Heisenberg network of six spins with a mode that stretches one bond and shortens another

With Pauli matrices X, Y, Z, and no cut-off on the quanta, whose energy is the unit,
H = h + a†a + gV(a + a†), g = 0.5,
h = 0.25(Z₁ + Z₂ + Z₃ + Z₄ + Z₅ + Z₆) + 0.5(X₁X₂ + Y₁Y₂ + Z₁Z₂ + X₁X₅ + Y₁Y₅ + Z₁Z₅ + X₁X₆ + Y₁Y₆ + Z₁Z₆ + X₂X₃ + Y₂Y₃ + Z₂Z₃ + X₂X₅ + Y₂Y₅ + Z₂Z₅ + X₂X₆ + Y₂Y₆ + Z₂Z₆ + X₃X₄ + Y₃Y₄ + Z₃Z₄ + X₃X₅ + Y₃Y₅ + Z₃Z₅ + X₄X₅ + Y₄Y₅ + Z₄Z₅ + X₄X₆ + Y₄Y₆ + Z₄Z₆ + X₅X₆ + Y₅Y₆ + Z₅Z₆),
V = X₁X₂ + Y₁Y₂ + Z₁Z₂ − X₂X₅ − Y₂Y₅ − Z₂Z₅.
Enclose the lowest energy E.

Bounds are rounded outwards (lower ones down, upper ones up). Gaps come from the printed numbers.

h has the lowest level −5.677. With |A|² = A†A, dropping |a + gV|² leaves h − 0.25V² ≥ −8.651, where
V² = 6 − 2(X₁X₂ + Y₁Y₂ + Z₁Z₂ + X₁X₅ + Y₁Y₅ + Z₁Z₅ + X₂X₅ + Y₂Y₅ + Z₂Z₅).
The bound ignores the commutators
C = [h, V] = i(X₁Y₂Z₃ − X₁Z₂Y₃ − Y₁X₂Z₃ + Y₁Z₂X₃ + Z₁X₂Y₃ − Z₁Y₂X₃ + X₂Y₄Z₅ − X₂Z₄Y₅ − Y₂X₄Z₅ + Y₂Z₄X₅ + Z₂X₄Y₅ − Z₂Y₄X₅),
D = [V, C] = 4(X₁X₃ + Y₁Y₃ + Z₁Z₃ − X₂X₃ − Y₂Y₃ − Z₂Z₃ + X₂X₄ + Y₂Y₄ + Z₂Z₄ − X₄X₅ − Y₄Y₅ − Z₄Z₅) − 2(X₁X₂Y₃Y₅ + X₁X₂Z₃Z₅ − X₁Y₂Y₃X₅ − X₁Z₂Z₃X₅ − Y₁X₂X₃Y₅ + Y₁Y₂X₃X₅ + Y₁Y₂Z₃Z₅ − Y₁Z₂Z₃Y₅ − Z₁X₂X₃Z₅ − Z₁Y₂Y₃Z₅ + Z₁Z₂X₃X₅ + Z₁Z₂Y₃Y₅ − X₁Y₂X₄Y₅ + X₁Y₂Y₄X₅ − X₁Z₂X₄Z₅ + X₁Z₂Z₄X₅ + Y₁X₂X₄Y₅ − Y₁X₂Y₄X₅ − Y₁Z₂Y₄Z₅ + Y₁Z₂Z₄Y₅ + Z₁X₂X₄Z₅ − Z₁X₂Z₄X₅ + Z₁Y₂Y₄Z₅ − Z₁Y₂Z₄Y₅),
C†C = 12 − 2(X₁X₂ + Y₁Y₂ + Z₁Z₂ + X₁X₃ + Y₁Y₃ + Z₁Z₃ + X₂X₃ + Y₂Y₃ + Z₂Z₃ + X₂X₄ + Y₂Y₄ + Z₂Z₄ + X₂X₅ + Y₂Y₅ + Z₂Z₅ + X₄X₅ + Y₄Y₅ + Z₄Z₅) − 2(X₁Y₃X₄Y₅ − X₁Y₃Y₄X₅ + X₁Z₃X₄Z₅ − X₁Z₃Z₄X₅ − Y₁X₃X₄Y₅ + Y₁X₃Y₄X₅ + Y₁Z₃Y₄Z₅ − Y₁Z₃Z₄Y₅ − Z₁X₃X₄Z₅ + Z₁X₃Z₄X₅ − Z₁Y₃Y₄Z₅ + Z₁Y₃Z₄Y₅).

Eigenstates have ⟨[H, Va]⟩ = ⟨(C − V)a − gV²⟩ = 0. Adding cg times this and its adjoint turns the square into |a + g(1 − c)V − gcC|², and leaves h − g²[(1 + c²)V² − c(1 − c)D + c²C†C]. Its lowest level, a lower bound on E for any c, is at least −8.491 at c = 0.03, −8.413 at 0.05, −8.384 at 0.1, −8.595 at 0.15 and −8.892 at 0.2 (near the best of eleven values tried, 30 ms in all). For c = 0.1 the operator is
h − 0.2525V² + 0.0225D − 0.0025C†C.

The adiabatic bound works with the coordinate q = (a + a†)/2 instead. The zero-point energy of an oscillator of frequency κ gives a†a ≥ (1 − κ²)q² − (1 − κ)/2, and what is left can be minimized at each q. The lowest level of h + qV is concave in q, so it lies above its chords, and its slope is at most 3.5 in size. At q = −2, −1.75, …, 2 it is at least −11.888, −11.032, −10.178, −9.327, −8.483, −7.648, −6.834, −6.075, −5.678, −6.288, −7.109, −7.957, −8.812, −9.671, −10.533, −11.395, −12.258. With κ = 0.1 the worst piece is −5.361 − 3.448q + 0.99q² − 0.45, at q ≈ 1.741, so E ≥ −8.814. A finer and wider grid gives −8.813 at κ = 0.1, and a coherent state at q = 1.75 gives E ≤ −8.332.

Ritz gives −6.717 with 1 quantum, −7.360 with 2, −8.016 with 4, −8.320 with 8 and −8.3347075 with 16. From below, E ≥ x if every 64×64 pivot Fₙ = h + n − x − (n + 1)g²VFₙ₊₁⁻¹V is positive, where a completed square shows Fₙ ≥ n/2 for large n. With that and Ritz at 33 quanta, E is in [−8.3347078, −8.3347077] (0.1 s). Relative to the shift from h's level (≈ 2.66) the gaps are 12% (square), 1.9% (commutator) and 18% (adiabatic).

uncertified means | h | V² | D | C†C
lowest level at c = 0 | −5.66 | 11.95 | 24.15 | 20.38
at c = 0.1 | −5.20 | 11.99 | −4.98 | 15.54
Ritz state, with ⟨a†a⟩ ≈ 3.0 | −5.36 | 12.00 | 2.52 | 16.12

As g varies, with the lower bounds on the left:
g | square | commutator (c) | adiabatic (κ) | E | coherent state
0.125 | −5.862 | −5.820 (0.2) | −5.953 (0.65) | [−5.782, −5.781] | −5.704
0.25 | −6.417 | −6.264 (0.2) | −6.555 (0.3) | [−6.178, −6.177] | −6.135
0.375 | −7.346 | −7.096 (0.15) | −7.500 (0.15) | [−7.043, −7.042] | −7.035
0.5 | −8.651 | −8.384 (0.1) | −8.813 (0.1) | [−8.335, −8.334] | −8.332
0.75 | −12.392 | −12.095 (0.03) | −12.562 (0.05) | [−12.070, −12.069] | −12.069
1 | −17.637 | −17.321 (0.02) | −17.815 (0) | [−17.315, −17.314] | −17.312